A ±J spin glass on the triangular lattice, repeating every 12 sites

The infinite triangular lattice consists of the integer points (x, y), with metric R² = x² + xy + y². Spins σ = ±1 have H = −Σ J σσ′, with bonds on the pairs at R² = 1. The couplings have periods (4,0) and (0,3). Counting x from 0 along each row, the rows y = 0 to 2 of a cell are abcd, efgh, ijkl. Two letters name a bond, which may cross into the next cell. Unless listed, J = 1.

Sample 1: J = −1 on bc, dg, dh, fj, gh, gj, kl.
Sample 2: J = −1 on ab, ad, ai, bj, bk, ef, el, gk, ij, il.
Sample 3: J = −1 on ab, be, bk, cd, cf, ck, dh, ef, eh, el, fg, fj, hl, kl.
Sample 4: J = −1 on ah, ai, bj, eh, hk.

Bound each sample's ground-state energy per cell, E₀, over all configurations of the infinite lattice.

Per cell, E = −S + 2W, where S is the sum of the strengths |J|, and W is that sum over the broken (positive) terms. A loop with a negative product of J is frustrated: it must break a bond. If such loops are weighted so that those through each term add to at most its strength, their total weight is at most W. Those tried here repeat no letter, and loops must close in the infinite lattice.

Sample 1 has S = 36. Its shortest candidates have 3 terms (adh, bcf, bck, cdg, ckl, dgh, fij, ghk, gjk, hkl), and the best weights give W ≥ 6. Breaking bc, cd, dh, fi, gk, kl in every cell would pay for these, but gives cgdl no break. Allowing up to 4, 5 terms (24, 60 candidates) gives 13/2, 7.
The certificate puts weight 1 on adh, bcf, ckl, cdg, ghk, fgji, aiefj. So E₀ ≥ −36 + 2·7 = −22.
Setting σ = +1 on the whole cell breaks bc, dg, dh, fj, gh, gj, kl, so W = 7 and E₀ = −22. The shortest loops proved 86% of W. A ground state can break terms with spare strength only at zero density, and here these are ab, ae, be, bj, bk, di, dl, eh, el, hl, il, jk.

Sample 2 has S = 36. Its shortest candidates have 3 terms (abe, adh, bck, bef, dil, efi, ehl, fij, ghk, gjk), and the best weights give W ≥ 7. Breaking ad, bc, be, di, eh, fi, gk in every cell would pay for these, but gives aelh no break. Allowing up to 4, 5 terms (32, 70 candidates) gives 15/2, 8.
The certificate puts weight 1 on abe, adh, dil, ehl, fij, ghk, bckj, bfclk. So E₀ ≥ −36 + 2·8 = −20.
Setting σ = +1 only on b, e, i breaks ad, ae, bc, bf, di, eh, fi, gk, so W = 8 and E₀ = −20. The shortest loops proved 88% of W. Strength is spare on ai, aj, cd, cg, dg, ef, ei, fg, gj.

Sample 3 has S = 36. Its shortest candidates have 3 terms (abj, adh, aeh, bcf, bjk, cdg, cdl, dgh, efi, ehl, eil, fij), and the best weights give W ≥ 7. Breaking bc, bj, cd, dh, eh, fi, il in every cell would pay for these, but gives bfck no break. Allowing up to 4, 5 terms (30, 68 candidates) gives 15/2, 8.
The certificate puts weight 1 on aeh, abj, cdl, dgh, eil, fij, bfck, bcgfe. So E₀ ≥ −36 + 2·8 = −20.
Setting σ = −1 only on b, c, f, l breaks bj, cf, cg, dh, dl, eh, fi, il, so W = 8 and E₀ = −20. The shortest loops proved 88% of W. Strength is spare on ad, ai, di, gj, gk, hk, hl, jk, kl.

Sample 4 has S = 36. Its shortest candidates have 3 terms (abj, adh, adi, aij, bjk, ehl, ghk, hkl), and the best weights give W ≥ 5.
The certificate puts weight 1 on aij, adh, bjk, ehl, ghk. So E₀ ≥ −36 + 2·5 = −26.
Setting σ = +1 on the whole cell breaks ah, ai, bj, eh, hk, so W = 5 and E₀ = −26. Strength is spare on ab, ae, bc, be, bf, cd, cf, cg, ck, cl, dg, di, dl, ef, ei, fg, fi, fj, gj, il, kl.

All this took 0.3 s, with the cell's loops already listed.